Bounds on ground-state properties from bounds on energies

Example 1: BCl⁻ at 2.04 Å (doublet), in 6-31G

BCl⁻, with its nuclei 2.04 Å apart along z. Its nuclei are fixed at these points, in Å:
B 0 0 −1.576
Cl 0 0 0.464
We keep 11 electrons in 16 localized ROHF/6-31G orbitals of the doublet, and freeze 12 core electrons. Filled in Hartree–Fock: 1 = s(B), 2 = σ(B–Cl), 3 = sp(Cl), 4 = px(Cl), 5 = py(Cl). Half filled: 6 = px(B). Empty: 7 = py(B), 8 = σ*(B–Cl). Outer (empty, and beyond the valence shells): 9–12 = s, px, py, pz on B; 13–16 = s, px, py, pz on Cl.

H is the Hamiltonian in these orbitals, defined by its integrals rounded to doubles, and E₀ is its lowest doublet energy, in this finite basis and not the continuum. Energies are in millihartree, measured from the Hartree–Fock energy, rounded to −484.05554 hartree. Hartree–Fock means the solution that our iterations reach, which need not be the lowest. Bounds are proved, rounding errors included, and other numbers are only computed. The bounds are rounded outwards, and the windows between them come from the printed numbers. A solve can stop short of its optimum, usually by under 0.1 millihartree, so two solves of the same program can differ slightly.

A lower bound L comes from a semidefinite program that writes H − L as a sum of squares, plus terms that vanish at this electron number and spin. The P, Q and G conditions supply the squares O†O in which O is a sum of terms a_p a_q (P), of terms a†_p a†_q (Q), or of terms a†_p a_q and a constant (G). The T2′ condition supplies (C + u)†(C + u) + (C + v)(C + v)†, whose three-body parts cancel. Here C is a sum of cubic terms a†_p a_q a_r, and u and v are sums of single annihilators. We take the state with S_z = S, and use the terms of T2′ that change S_z by ½. The dual program minimizes the energy over one- and two-electron density matrices that give the vanishing terms a zero mean and no allowed square a negative one. No real state need have these relaxed density matrices.

An upper bound comes from a trial state, for which we try two or more choices of orbitals and starting point, suggested by a rough solve with T2′, and keep the most promising. Apart from the bound, we compute the state's second-order perturbation correction, from a random sample of its terms if there are too many to sum. After the rough solve, each solve starts near the trial state's density matrices or from an earlier solution, so a relaxed value that hardly affects the lower bound can stay too close to the trial state's.

A selected-CI trial state of about 400,000 determinants in localized orbitals gives E₀ ≤ −96.53, and second-order perturbation theory would lower its energy by 0.01. P, Q and G give E₀ ≥ −123.85, so the window between the bounds is 27.32 wide. Adding T2′ gives E₀ ≥ −97.59, a window of 1.06.

To bound the mean of an observable A, let E(λ) be the lowest doublet energy of H + λ(A − m), where m is the trial state's mean, rounded. Every lowest doublet of H has E(λ) ≤ E₀ + λ(⟨A⟩ − m), and E₀ ≤ U = −96.53. So a lower bound L on E(λ) gives ⟨A⟩ ≥ m − (U − L)/λ if λ > 0, and ⟨A⟩ ≤ m + (U − L)/|λ| if λ < 0.

If the window is W at λ = 0 and L falls by χλ²/2, the best |λ| is √(2W/χ), which bounds ⟨A⟩ to within √(2Wχ). We estimate χ as 2σ²/Δ, where σ² is the squared norm of (A − m)ψ and Δ is its mean excitation energy, both within the determinants of the trial state ψ. Each solve also gives the relaxed mean of A, and so that of H itself, which is L − λ(relaxed mean of A − m). At the best λ this equals U. So we raise |λ| if it lies below U, and lower |λ| if it lies above. For each sign we stop when it is near U, when the relaxed mean of A is nearly at the end of its range, or after four tries.

Observable 1 is the bond order, half the occupation of σ(B–Cl) minus half that of σ*(B–Cl). Its mean is 1.000 in Hartree–Fock and m = 0.968 in the trial state. The relaxed density matrices give 0.954 with P, Q and G, and 0.967 with T2′. Here σ² = 0.037 and Δ = 1200, so χ ≈ 6.2×10⁻⁵.

With P, Q and G, W ≈ 27, so we start at |λ| = 930 and expect ±0.058.
λ | relaxed mean of A | E(λ) ≥ | ⟨A⟩ | relaxed mean of H − U
930 | −0.647 | −909.40 | ≥ m − 812.87/930 ≥ 0.093 | 689
150 | 0.916 | −128.16 | ≥ m − 31.63/150 ≥ 0.757 | −24
300 | 0.536 | −157.08 | ≥ m − 60.55/300 ≥ 0.766 | 69
230 | 0.802 | −135.41 | ≥ m − 38.88/230 ≥ 0.798 | −1
−930 | 0.988 | −133.17 | ≤ m + 36.64/930 ≤ 1.008 | −18
−1700 | 0.993 | −150.84 | ≤ m + 54.31/1700 ≤ 1.000 | −12
−2300 | 0.995 | −166.44 | ≤ m + 69.91/2300 ≤ 0.999 | −8
−2800 | 0.9958 | −180.11 | ≤ m + 83.58/2800 ≤ 0.998 | −6
So 0.798 ≤ ⟨A⟩ ≤ 0.998.

With T2′, W ≈ 1.1, so we start at |λ| = 190 and expect ±0.012.
λ | relaxed mean of A | E(λ) ≥ | ⟨A⟩ | relaxed mean of H − U
190 | 0.9343 | −100.13 | ≥ m − 3.60/190 ≥ 0.949 | 2.8
95 | 0.956 | −98.14 | ≥ m − 1.61/95 ≥ 0.951 | −0.5
120 | 0.9525 | −98.48 | ≥ m − 1.95/120 ≥ 0.951 | −0.1
−190 | 0.9779 | −98.58 | ≤ m + 2.05/190 ≤ 0.979 | −0.2
So 0.951 ≤ ⟨A⟩ ≤ 0.979.

Observable 2 is the product S·S′ of the spins in the orbitals (σ(B–Cl) ± σ*(B–Cl))/√2, which lie mostly at the bond's two ends. Its mean is −0.375 in Hartree–Fock and m = −0.407 in the trial state. The relaxed density matrices give −0.416 with P, Q and G, and −0.407 with T2′. Here σ² = 0.14 and Δ = 1500, so χ ≈ 1.9×10⁻⁴.

With P, Q and G, W ≈ 27, so we start at |λ| = 530 and expect ±0.10.
λ | relaxed mean of A | E(λ) ≥ | ⟨A⟩ | relaxed mean of H − U
530 | −0.532 | −163.89 | ≥ m − 67.36/530 ≥ −0.535 | −1
−530 | −0.011 | −220.81 | ≤ m + 124.28/530 ≤ −0.172 | 86
−240 | −0.308 | −134.61 | ≤ m + 38.08/240 ≤ −0.248 | −14
−310 | −0.194 | −144.71 | ≤ m + 48.18/310 ≤ −0.251 | 18
−280 | −0.261 | −139.38 | ≤ m + 42.85/280 ≤ −0.253 | −2
So −0.535 ≤ ⟨A⟩ ≤ −0.253.

With T2′, W ≈ 1.1, so we start at |λ| = 110 and expect ±0.020.
λ | relaxed mean of A | E(λ) ≥ | ⟨A⟩ | relaxed mean of H − U
110 | −0.431 | −98.91 | ≥ m − 2.38/110 ≥ −0.429 | 0.3
−110 | −0.381 | −99.05 | ≤ m + 2.52/110 ≤ −0.384 | 0.3
−95 | −0.384 | −98.68 | ≤ m + 2.15/95 ≤ −0.384 | 0.0
So −0.429 ≤ ⟨A⟩ ≤ −0.384.

Observable 3 is the ionic weight, the sum of n↑n↓ over the orbitals (σ(B–Cl) ± σ*(B–Cl))/√2, which lie mostly at the bond's two ends. Its mean is 0.500 in Hartree–Fock and m = 0.457 in the trial state. The relaxed density matrices give 0.445 with P, Q and G, and 0.457 with T2′. Here σ² = 0.26 and Δ = 1400, so χ ≈ 3.7×10⁻⁴.

With P, Q and G, W ≈ 27, so we start at |λ| = 380 and expect ±0.14.
λ | relaxed mean of A | E(λ) ≥ | ⟨A⟩ | relaxed mean of H − U
380 | 0.282 | −163.09 | ≥ m − 66.56/380 ≥ 0.281 | 0
−380 | 1.582 | −235.30 | ≤ m + 138.77/380 ≤ 0.823 | 289
−98 | 0.536 | −127.28 | ≤ m + 30.75/98 ≤ 0.771 | −23
−170 | 0.598 | −135.13 | ≤ m + 38.60/170 ≤ 0.685 | −15
−210 | 0.660 | −141.86 | ≤ m + 45.33/210 ≤ 0.673 | −3
So 0.281 ≤ ⟨A⟩ ≤ 0.673.

With T2′, W ≈ 1.1, so we start at |λ| = 77 and expect ±0.029.
λ | relaxed mean of A | E(λ) ≥ | ⟨A⟩ | relaxed mean of H − U
77 | 0.423 | −98.93 | ≥ m − 2.40/77 ≥ 0.425 | 0.2
−77 | 0.493 | −98.95 | ≤ m + 2.42/77 ≤ 0.489 | 0.4
−67 | 0.488 | −98.61 | ≤ m + 2.08/67 ≤ 0.489 | 0.0
So 0.425 ≤ ⟨A⟩ ≤ 0.489.

Observable 4 is the net charge of Cl, from intrinsic atomic orbitals (built on a minimal ANO-RCC basis), with any outer orbital counted on its own atom. Its mean is −0.497 in Hartree–Fock and m = −0.447 in the trial state. The relaxed density matrices give −0.414 with P, Q and G, and −0.444 with T2′. Here σ² = 0.38 and Δ = 620, so χ ≈ 0.0012.

With P, Q and G, W ≈ 27, so we start at |λ| = 210 and expect ±0.25.
λ | relaxed mean of A | E(λ) ≥ | ⟨A⟩ | relaxed mean of H − U
210 | −0.673 | −146.56 | ≥ m − 50.03/210 ≥ −0.686 | −3
−210 | −0.002 | −171.10 | ≤ m + 74.57/210 ≤ −0.091 | 19
−160 | −0.115 | −151.72 | ≤ m + 55.19/160 ≤ −0.102 | −2
So −0.686 ≤ ⟨A⟩ ≤ −0.102.

With T2′, W ≈ 1.1, so we start at |λ| = 43 and expect ±0.051.
λ | relaxed mean of A | E(λ) ≥ | ⟨A⟩ | relaxed mean of H − U
43 | −0.506 | −98.81 | ≥ m − 2.28/43 ≥ −0.501 | 0.3
−43 | −0.374 | −99.20 | ≤ m + 2.67/43 ≤ −0.384 | 0.5
−36 | −0.386 | −98.73 | ≤ m + 2.20/36 ≤ −0.385 | 0.0
So −0.501 ≤ ⟨A⟩ ≤ −0.385.

Observable 5 is the number of electrons in the orbitals that Hartree–Fock leaves empty. Its mean is 0.000 in Hartree–Fock and m = 0.166 in the trial state. The relaxed density matrices give 0.686 with P, Q and G, and 0.658 with T2′. Here σ² = 0.32 and Δ = 1200, so χ ≈ 5.3×10⁻⁴.

With P, Q and G, W ≈ 27, so we start at |λ| = 320 and expect ±0.17.
λ | relaxed mean of A | E(λ) ≥ | ⟨A⟩ | relaxed mean of H − U
320 | 0.077 | −132.03 | ≥ m − 35.50/320 ≥ 0.055 | −7
370 | 0.069 | −136.68 | ≥ m − 40.15/370 ≥ 0.057 | −4
−320 | 2.827 | −618.06 | ≤ m + 521.53/320 ≤ 1.796 | 330
−77 | 1.177 | −195.73 | ≤ m + 99.20/77 ≤ 1.455 | −21
−130 | 1.267 | −251.30 | ≤ m + 154.77/130 ≤ 1.357 | −12
−160 | 1.436 | −286.35 | ≤ m + 189.82/160 ≤ 1.353 | 13
So 0.057 ≤ ⟨A⟩ ≤ 1.353.

With T2′, W ≈ 1.1, so we start at |λ| = 64 and expect ±0.034.
λ | relaxed mean of A | E(λ) ≥ | ⟨A⟩ | relaxed mean of H − U
64 | 0.129 | −98.42 | ≥ m − 1.89/64 ≥ 0.136 | 0.5
53 | 0.134 | −98.03 | ≥ m − 1.50/53 ≥ 0.137 | 0.2
−64 | 1.123 | −157.63 | ≤ m + 61.10/64 ≤ 1.121 | 0.1
So 0.137 ≤ ⟨A⟩ ≤ 1.121.

Observable 6 is the probability n↑n↓ that py(B) holds two electrons. Its mean is 0.000 in Hartree–Fock and m = 0.030 in the trial state. The relaxed density matrices give 0.020 with P, Q and G, and 0.016 with T2′. Here σ² = 0.029 and Δ = 520, so χ ≈ 1.1×10⁻⁴.

With P, Q and G, W ≈ 27, so we start at |λ| = 700 and expect ±0.077.
λ | relaxed mean of A | E(λ) ≥ | ⟨A⟩ | relaxed mean of H − U
700 | 0.001 | −142.61 | ≥ m − 46.08/700 ≥ −0.036 | −26
−700 | 0.977 | −596.32 | ≤ m + 499.79/700 ≤ 0.744 | 163
−240 | 0.844 | −170.09 | ≤ m + 73.56/240 ≤ 0.337 | 122
−94 | 0.056 | −124.40 | ≤ m + 27.87/94 ≤ 0.327 | −25
−170 | 0.246 | −130.58 | ≤ m + 34.05/170 ≤ 0.231 | 3
So −0.036 ≤ ⟨A⟩ ≤ 0.231. The lower end is no news, as A ≥ 0 in any state.

With T2′, W ≈ 1.1, so we start at |λ| = 140 and expect ±0.016.
λ | relaxed mean of A | E(λ) ≥ | ⟨A⟩ | relaxed mean of H − U
140 | 0.0014 | −101.32 | ≥ m − 4.79/140 ≥ −0.005 | −0.8
−140 | 0.0660 | −99.39 | ≤ m + 2.86/140 ≤ 0.051 | 2.2
−77 | 0.044 | −97.88 | ≤ m + 1.35/77 ≤ 0.048 | −0.3
−88 | 0.047 | −98.06 | ≤ m + 1.53/88 ≤ 0.048 | 0.0
So −0.005 ≤ ⟨A⟩ ≤ 0.048. The lower end is no news, as A ≥ 0 in any state.

Example 2: BSe at 2.00 Å (doublet), in 6-31G

The definitions and methods carry over from above, with every symbol now referring to this example.

BSe, with its nuclei 2.00 Å apart along z. Its nuclei are fixed at these points, in Å:
B 0 0 −1.744
Se 0 0 0.256
We keep 9 electrons in 21 localized ROHF/6-31G orbitals of the doublet, and freeze 30 core electrons. Filled in Hartree–Fock: 1 = σ(B–Se), 2 = πx(B–Se), 3 = πy(B–Se), 4 = s(Se). Half filled: 5 = sp(B). Empty: 6 = σ*(B–Se), 7 = πx*(B–Se), 8 = πy*(B–Se). Outer (empty, and beyond the valence shells): 9–12 = s, px, py, pz on B; 13–21 = s, px, py, pz, dxy, dyz, dz², dxz, dx²−y² on Se.

Energies are in millihartree, measured from the Hartree–Fock energy, rounded to −2424.06744 hartree.

A selected-CI trial state of about 1 million determinants in natural orbitals gives E₀ ≤ −130.44, and second-order perturbation theory would lower its energy by 0.01. P, Q and G give E₀ ≥ −161.37, so the window between the bounds is 30.93 wide. Adding T2′ gives E₀ ≥ −132.47, a window of 2.03.

Every lowest doublet of H has E(λ) ≤ E₀ + λ(⟨A⟩ − m), and E₀ ≤ U = −130.44.

Observable 1 is the dipole moment along z, in atomic units, with the nuclei and any core included. Its mean is −1.065 in Hartree–Fock and m = −0.351 in the trial state. The relaxed density matrices give −0.196 with P, Q and G, and −0.334 with T2′. Here σ² = 11 and Δ = 450, so χ ≈ 0.049.

With P, Q and G, W ≈ 31, so we start at |λ| = 36 and expect ±1.7.
λ | relaxed mean of A | E(λ) ≥ | ⟨A⟩ | relaxed mean of H − U
36 | −2.289 | −193.88 | ≥ m − 63.44/36 ≥ −2.114 | 6
−36 | 2.023 | −206.48 | ≤ m + 76.04/36 ≤ 1.762 | 9
−31 | 1.710 | −195.41 | ≤ m + 64.97/31 ≤ 1.745 | −1
So −2.114 ≤ ⟨A⟩ ≤ 1.745.

With T2′, W ≈ 2.0, so we start at |λ| = 9.0 and expect ±0.44.
λ | relaxed mean of A | E(λ) ≥ | ⟨A⟩ | relaxed mean of H − U
9.0 | −0.855 | −134.67 | ≥ m − 4.23/9.0 ≥ −0.821 | 0.3
−9.0 | 0.192 | −134.99 | ≤ m + 4.55/9.0 ≤ 0.155 | 0.3
So −0.821 ≤ ⟨A⟩ ≤ 0.155.

Observable 2 is the number of electrons in the outer orbitals. Its mean is 0.000 in Hartree–Fock and m = 0.040 in the trial state. The relaxed density matrices give 0.065 with P, Q and G, and 0.042 with T2′. Here σ² = 0.064 and Δ = 1600, so χ ≈ 8.0×10⁻⁵.

With P, Q and G, W ≈ 31, so we start at |λ| = 880 and expect ±0.070.
λ | relaxed mean of A | E(λ) ≥ | ⟨A⟩ | relaxed mean of H − U
880 | 0.015 | −169.71 | ≥ m − 39.27/880 ≥ −0.005 | −17
1400 | 0.009 | −184.44 | ≥ m − 54.00/1400 ≥ 0.001 | −11
1800 | 0.007 | −197.29 | ≥ m − 66.85/1800 ≥ 0.002 | −7
2100 | 0.006 | −207.42 | ≥ m − 76.98/2100 ≥ 0.003 | −6
−880 | 6.425 | −2200.11 | ≤ m + 2069.67/880 ≤ 2.392 | 3549
−88 | 0.083 | −164.30 | ≤ m + 33.86/88 ≤ 0.425 | −30
−240 | 0.148 | −175.03 | ≤ m + 44.59/240 ≤ 0.226 | −19
−310 | 0.216 | −184.66 | ≤ m + 54.22/310 ≤ 0.215 | 0
So 0.003 ≤ ⟨A⟩ ≤ 0.215.

With T2′, W ≈ 2.0, so we start at |λ| = 220 and expect ±0.018.
λ | relaxed mean of A | E(λ) ≥ | ⟨A⟩ | relaxed mean of H − U
220 | 0.0264 | −134.01 | ≥ m − 3.57/220 ≥ 0.023 | −0.6
260 | 0.0246 | −134.59 | ≥ m − 4.15/260 ≥ 0.024 | −0.1
−220 | 0.0823 | −136.40 | ≤ m + 5.96/220 ≤ 0.068 | 3.3
−130 | 0.060 | −133.72 | ≤ m + 3.28/130 ≤ 0.066 | −0.7
−150 | 0.063 | −134.14 | ≤ m + 3.70/150 ≤ 0.065 | −0.2
So 0.024 ≤ ⟨A⟩ ≤ 0.065.

Observable 3 is the product S·S′ of the spins in the orbitals (σ(B–Se) ± σ*(B–Se))/√2, which lie mostly at the bond's two ends. Its mean is −0.375 in Hartree–Fock and m = −0.388 in the trial state. The relaxed density matrices give −0.406 with P, Q and G, and −0.387 with T2′. Here σ² = 0.14 and Δ = 1300, so χ ≈ 2.2×10⁻⁴.

With P, Q and G, W ≈ 31, so we start at |λ| = 530 and expect ±0.12.
λ | relaxed mean of A | E(λ) ≥ | ⟨A⟩ | relaxed mean of H − U
530 | −0.548 | −215.97 | ≥ m − 85.53/530 ≥ −0.550 | −1
−530 | −0.124 | −222.26 | ≤ m + 91.82/530 ≤ −0.214 | 48
−320 | −0.255 | −182.85 | ≤ m + 52.41/320 ≤ −0.224 | −10
−370 | −0.235 | −190.05 | ≤ m + 59.61/370 ≤ −0.226 | −3
So −0.550 ≤ ⟨A⟩ ≤ −0.226.

With T2′, W ≈ 2.0, so we start at |λ| = 130 and expect ±0.030.
λ | relaxed mean of A | E(λ) ≥ | ⟨A⟩ | relaxed mean of H − U
130 | −0.422 | −134.63 | ≥ m − 4.19/130 ≥ −0.421 | 0.2
−130 | −0.349 | −135.04 | ≤ m + 4.60/130 ≤ −0.352 | 0.5
So −0.421 ≤ ⟨A⟩ ≤ −0.352.

Observable 4 is the net charge of B, from intrinsic atomic orbitals (built on a minimal ANO-RCC basis), with any outer orbital counted on its own atom. Its mean is 0.178 in Hartree–Fock and m = −0.015 in the trial state. The relaxed density matrices give −0.054 with P, Q and G, and −0.020 with T2′. Here σ² = 0.64 and Δ = 600, so χ ≈ 0.0021.

With P, Q and G, W ≈ 31, so we start at |λ| = 170 and expect ±0.36.
λ | relaxed mean of A | E(λ) ≥ | ⟨A⟩ | relaxed mean of H − U
170 | −0.554 | −210.73 | ≥ m − 80.29/170 ≥ −0.488 | 11
140 | −0.468 | −195.83 | ≥ m − 65.39/140 ≥ −0.483 | −2
−170 | 0.430 | −196.42 | ≤ m + 65.98/170 ≤ 0.374 | 10
−150 | 0.376 | −188.07 | ≤ m + 57.63/150 ≤ 0.370 | 1
So −0.483 ≤ ⟨A⟩ ≤ 0.370.

With T2′, W ≈ 2.0, so we start at |λ| = 44 and expect ±0.092.
λ | relaxed mean of A | E(λ) ≥ | ⟨A⟩ | relaxed mean of H − U
44 | −0.150 | −135.56 | ≥ m − 5.12/44 ≥ −0.132 | 0.8
36 | −0.127 | −134.56 | ≥ m − 4.12/36 ≥ −0.130 | −0.1
−44 | 0.109 | −135.08 | ≤ m + 4.64/44 ≤ 0.091 | 0.8
−36 | 0.086 | −134.18 | ≤ m + 3.74/36 ≤ 0.089 | −0.1
So −0.130 ≤ ⟨A⟩ ≤ 0.089.

Observable 5 is the bond order, half the occupation of πy(B–Se) minus half that of πy*(B–Se). Its mean is 1.000 in Hartree–Fock and m = 0.893 in the trial state. The relaxed density matrices give 0.857 with P, Q and G, and 0.885 with T2′. Here σ² = 0.12 and Δ = 530, so χ ≈ 4.5×10⁻⁴.

With P, Q and G, W ≈ 31, so we start at |λ| = 370 and expect ±0.17.
λ | relaxed mean of A | E(λ) ≥ | ⟨A⟩ | relaxed mean of H − U
370 | −0.700 | −464.17 | ≥ m − 333.73/370 ≥ −0.009 | 256
110 | 0.485 | −182.82 | ≥ m − 52.38/110 ≥ 0.416 | −8
140 | 0.348 | −197.05 | ≥ m − 66.61/140 ≥ 0.417 | 10
120 | 0.441 | −187.12 | ≥ m − 56.68/120 ≥ 0.420 | −2
−370 | 0.967 | −178.27 | ≤ m + 47.83/370 ≤ 1.023 | −20
−670 | 0.980 | −202.73 | ≤ m + 72.29/670 ≤ 1.001 | −14
−930 | 0.985 | −226.13 | ≤ m + 95.69/930 ≤ 0.996 | −10
−1100 | 0.988 | −242.02 | ≤ m + 111.58/1100 ≤ 0.995 | −7
So 0.420 ≤ ⟨A⟩ ≤ 0.995.

With T2′, W ≈ 2.0, so we start at |λ| = 94 and expect ±0.042.
λ | relaxed mean of A | E(λ) ≥ | ⟨A⟩ | relaxed mean of H − U
94 | 0.643 | −141.32 | ≥ m − 10.88/94 ≥ 0.777 | 12.6
31 | 0.847 | −133.25 | ≥ m − 2.81/31 ≥ 0.802 | −1.4
46 | 0.818 | −134.15 | ≥ m − 3.71/46 ≥ 0.812 | −0.3
−94 | 0.936 | −134.59 | ≤ m + 4.15/94 ≤ 0.938 | −0.1
So 0.812 ≤ ⟨A⟩ ≤ 0.938.

Observable 6 is the probability n↑n↓ that πx*(B–Se) holds two electrons. Its mean is 0.000 in Hartree–Fock and m = 0.020 in the trial state. The relaxed density matrices give 0.036 with P, Q and G, and 0.021 with T2′. Here σ² = 0.019 and Δ = 640, so χ ≈ 5.9×10⁻⁵.

With P, Q and G, W ≈ 31, so we start at |λ| = 1000 and expect ±0.060.
λ | relaxed mean of A | E(λ) ≥ | ⟨A⟩ | relaxed mean of H − U
1000 | 0.002 | −173.36 | ≥ m − 42.92/1000 ≥ −0.023 | −25
−1000 | 0.976 | −777.06 | ≤ m + 646.62/1000 ≤ 0.667 | 309
−270 | 0.197 | −180.61 | ≤ m + 50.17/270 ≤ 0.206 | −2
So −0.023 ≤ ⟨A⟩ ≤ 0.206. The lower end is no news, as A ≥ 0 in any state.

With T2′, W ≈ 2.0, so we start at |λ| = 260 and expect ±0.015.
λ | relaxed mean of A | E(λ) ≥ | ⟨A⟩ | relaxed mean of H − U
260 | 0.0088 | −134.17 | ≥ m − 3.73/260 ≥ 0.005 | −0.8
340 | 0.0072 | −135.13 | ≥ m − 4.69/340 ≥ 0.006 | −0.3
−260 | 0.0935 | −138.77 | ≤ m + 8.33/260 ≤ 0.053 | 10.8
−94 | 0.032 | −132.99 | ≤ m + 2.55/94 ≤ 0.048 | −1.4
−140 | 0.041 | −133.74 | ≤ m + 3.30/140 ≤ 0.044 | −0.4
So 0.006 ≤ ⟨A⟩ ≤ 0.044.